Choosing moments to bound the energy of a nine-site piece of the triangular lattice in the extended Hubbard model

The sites, with one orbital each, lie on a triangular grid:

 1   2
   3   4   5   6
         7   8
               9

The 13 nearest-neighbour bonds are 1–2–3–4–5–6, 7–8–9, 1–3, 2–4, 4–7, 5–7, 5–8 and 6–8. The Hamiltonian is H = −t Σ hᵢⱼ + U Σ nᵢ↑nᵢ↓ + V Σ (nᵢ − 1)(nⱼ − 1), where hᵢⱼ = Σσ (c†ᵢσ cⱼσ + h.c.) hops along a bond. Here t = 1, U = 2 and V = 1 on the bonds, so energies are in units of t.

E₀ is the lowest energy of this finite lattice model with seven electrons. Which of 11 families of constraints raise a lower bound on it most cheaply?

Bounds are rounded outwards (lower ones down, upper ones up). Unless stated otherwise, gaps and percentages come from the printed numbers.

The one-electron levels are −3.2197, −2.3252, −0.6869, −0.1908, 0.4954, 1, 1.2003, 1.6545 and 2.0724, so seven free electrons leave an open shell, with one in the orbital at −0.1908, at a total of −12.65. With the interaction, the best determinant found gives E₀ ≤ −11.230, and a Lanczos vector of spin 1/2 over 10,584 determinants gives E₀ ≤ −11.429. Their difference, 0.199, serves as the correlation energy.

A ground state chosen with total Sᶻ = ½ makes the matrix ⟨A†B⟩ positive semidefinite for A, B in any list of operators, and has ⟨A†(Σnᵢ − 7)⟩ = ⟨A†(Sᶻ − ½)⟩ = 0, so the least ⟨H⟩ under these conditions is a lower bound. The first list has 1, cᵢσ, nᵢ, nᵢ↑nᵢ↓, cᵢ↑cᵢ↓, the spins Sᵢ and their adjoints. Averaging over the symmetry (2↔3) leaves 398 unknown moments, and the bound is −13.537. No state has the optimal moments found. They make site 4 empty, single and double with probabilities p₀ = 0.497, p₁ = 0.000 and p₂ = 0.503, for which Cauchy–Schwarz limits √(⟨h₂₄⟩² + ⟨h₃₄⟩² + ⟨h₄₅⟩² + ⟨h₄₇⟩²) to √(8p₁)(√p₀ + √p₂) = 0.00, yet they have √(0.666² + 0.666² + 0.863² + 1.262²) = 1.80.

At site 2 the equations of motion are
  [c₂↑, H] = −c₁↑ − c₃↑ − c₄↑ + 2n₂↓c₂↑ + φc₂↑,
  [n₂↓c₂↑, H] = 2n₂↓c₂↑ + φn₂↓c₂↑ − (n₂↓c₁↑ − S⁻₂c₁↓ + c†₁↓c₂↑c₂↓) − (n₂↓c₃↑ − S⁻₂c₃↓ + c†₃↓c₂↑c₂↓) − (n₂↓c₄↑ − S⁻₂c₄↓ + c†₄↓c₂↑c₂↓),
where φ = (n₁ − 1) + (n₃ − 1) + (n₄ − 1) is the potential of the other sites.
They suggest some of these 11 candidates, each taken together with adjoints, spin-rotated images and i ↔ j:
- Hubbard operators: nᵢ↓cᵢ↑ on the 9 sites
- hops: Σσ c†ᵢσ cⱼσ on the 13 bonds
- triplet pairs: cᵢ↑cⱼ↑ on the 13 bonds
- spin-dressed electrons: Sᶻᵢcⱼ↑ + S⁻ᵢcⱼ↓ on the 13 bonds
- pair-dressed holes: c†ⱼ↓cᵢ↑cᵢ↓ on the 13 bonds
- spin-dressed Hubbard operators: Sᶻᵢ(nⱼ↓ − ½)cⱼ↑ + S⁻ᵢ(nⱼ↑ − ½)cⱼ↓ on the 13 bonds
- distant spin dressings: Sᶻᵢcₖ↑ + S⁻ᵢcₖ↓ on the 11 pairs i, k two bonds apart
- distant charge dressings: nᵢcₖ↑ on the 11 pairs i, k two bonds apart
- two-site density matrices: ρ ⪰ 0 on the 13 bonds
- three-site density matrices: ρ ⪰ 0 on the 19 connected triples
- stationarity conditions: ⟨[H, A†B]⟩ = 0, true of any eigenstate, for A and B of the form cᵢ↑ or nᵢ↓cᵢ↑

Each round tries every candidate left. The table gives the share of the remaining gap that it closes, and in brackets the moments that it adds. Of those that close at least 2% and a third of the round's largest share, the best per added moment is kept. A row ends when its family is kept, and too large means over 3500 moments. We stop after six rounds. Figures for sets whose bounds aren't printed use unrounded values.

candidate | round 1 | round 2 | round 3 | round 4 | round 5 | round 6
Hubbard operators | 27% (172) | 11% (108) | 9% (108) | 15% (346)
hops | 45% (357) | 39% (315)
triplet pairs | 0.2% (233) | 1% (212) | 5% (199) | 12% (188) | 15% (188) | 11% (131)
spin-dressed electrons | 1% (754) | 6% (690) | 35% (629)
pair-dressed holes | 11% (642) | 5% (600) | 17% (550) | 39% (1133) | 48% (1323)
spin-dressed Hubbard operators | 0.2% (833) | 4% (769) | 5% (769) | 5% (1269) | 6% (1338) | too large
distant spin dressings | 0.4% (596) | 0.4% (596) | 11% (582) | 4% (1288) | 8% (1350) | too large
distant charge dressings | 36% (552) | 32% (552) | 16% (504) | 33% (1181) | 44% (1293) | too large
two-site density matrices | 26% (64)
three-site density matrices | 64% (2620) | 51% (2556) | 44% (2403) | too large | too large | too large
stationarity conditions | 0% (226) | 0% (226) | 1% (215) | 0.4% (215) | 1% (215) | 1% (214)

round | added | moments | largest block | seconds for the kept set | E₀ ≥ | gap/correlation energy
1 | two-site density matrices | 462 | 23 | 0.2 | −12.990 | 784%
2 | hops | 777 | 44 | 0.6 | −12.374 | 475%
3 | spin-dressed electrons | 1406 | 44 | 2.0 | −12.044 | 309%
4 | Hubbard operators | 1752 | 44 | 3.0 | −11.949 | 261%
5 | pair-dressed holes | 3075 | 58 | 12 | −11.701 | 137%
6 | triplet pairs | 3206 | 58 | 11 | −11.671 | 122%

The spin-dressed electrons work together with the hops: they raise the bound by 0.100 in round 2, but by 0.330 in round 3. Leaving one family out of the final set multiplies its gap by 1.04 (two-site density matrices), 5.2 (hops), 2.5 (spin-dressed electrons), 1.37 (Hubbard operators), 1.83 (pair-dressed holes) and 1.12 (triplet pairs).

Here are some uncertified moments of the optima found, beside the symmetry-averaged trial state's. Some spin correlations are left out.

moment | round 1 | round 2 | round 6 | trial state
⟨n₁⟩ | 0.803 | 0.817 | 0.816 | 0.802
⟨n₂⟩ | 0.645 | 0.642 | 0.636 | 0.626
⟨n₄⟩ | 1.031 | 1.033 | 1.066 | 1.092
⟨n₅⟩ | 0.737 | 0.748 | 0.722 | 0.695
⟨n₆⟩ | 0.799 | 0.768 | 0.765 | 0.789
⟨n₁↑n₁↓⟩ | 0.077 | 0.084 | 0.127 | 0.129
⟨n₂↑n₂↓⟩ | 0.082 | 0.071 | 0.082 | 0.081
⟨n₄↑n₄↓⟩ | 0.413 | 0.250 | 0.274 | 0.276
⟨n₅↑n₅↓⟩ | 0.098 | 0.085 | 0.114 | 0.109
⟨n₆↑n₆↓⟩ | 0.039 | 0.045 | 0.074 | 0.090
⟨h₁₂⟩ | 1.169 | 1.115 | 1.149 | 1.194
⟨h₂₃⟩ | 1.223 | 1.231 | 1.240 | 1.245
⟨h₂₄⟩ | 0.688 | 0.761 | 0.658 | 0.613
⟨h₄₅⟩ | 0.835 | 0.809 | 0.865 | 0.832
⟨h₄₇⟩ | 1.226 | 1.144 | 1.204 | 1.288
⟨S₁·S₂⟩ | – | – | −0.146 | −0.154
⟨S₂·S₃⟩ | – | – | −0.171 | −0.163
⟨S₂·S₄⟩ | – | – | −0.051 | −0.041
⟨S₄·S₅⟩ | – | – | −0.075 | −0.069

The mean occupations per one-electron orbital, each rounded on its own, are:

level | round 1 | round 2 | round 6 | trial state
−3.2197 | 1.998 | 1.996 | 1.986 | 1.987
−2.3252 | 1.997 | 1.990 | 1.976 | 1.981
−0.6869 | 1.869 | 1.873 | 1.850 | 1.864
−0.1908 | 1.016 | 1.020 | 0.981 | 1.018
0.4954 | 0.061 | 0.070 | 0.117 | 0.072
1.0000 | 0.034 | 0.026 | 0.016 | 0.004
1.2003 | 0.014 | 0.016 | 0.034 | 0.025
1.6545 | 0.009 | 0.005 | 0.028 | 0.029
2.0724 | 0.002 | 0.003 | 0.012 | 0.021

With the multipliers checked in interval arithmetic, the families kept give −11.671 ≤ E₀ ≤ −11.429. For other values of V, here is the bracket with the first list and Hubbard operators, and the share of it that one more family closes. Families that would need 1800 moments or more in the original model are left out.

V | 0 | 0.25 | 0.5 | 2
E₀ ≤ | −10.505 | −10.672 | −10.873 | −14.045
E₀ ≥ | −10.855 | −11.261 | −11.730 | −16.800
hops | 0% | 20% | 28% | 42%
triplet pairs | 0% | 0% | 0% | 0%
spin-dressed electrons | 62% | 27% | 12% | 5%
pair-dressed holes | 16% | 9% | 6% | 9%
spin-dressed Hubbard operators | 17% | 8% | 4% | 2%
distant spin dressings | 45% | 20% | 9% | 2%
distant charge dressings | 19% | 44% | 53% | 59%
two-site density matrices | 10% | 13% | 11% | 11%
stationarity conditions | 2% | 0% | 0% | 0%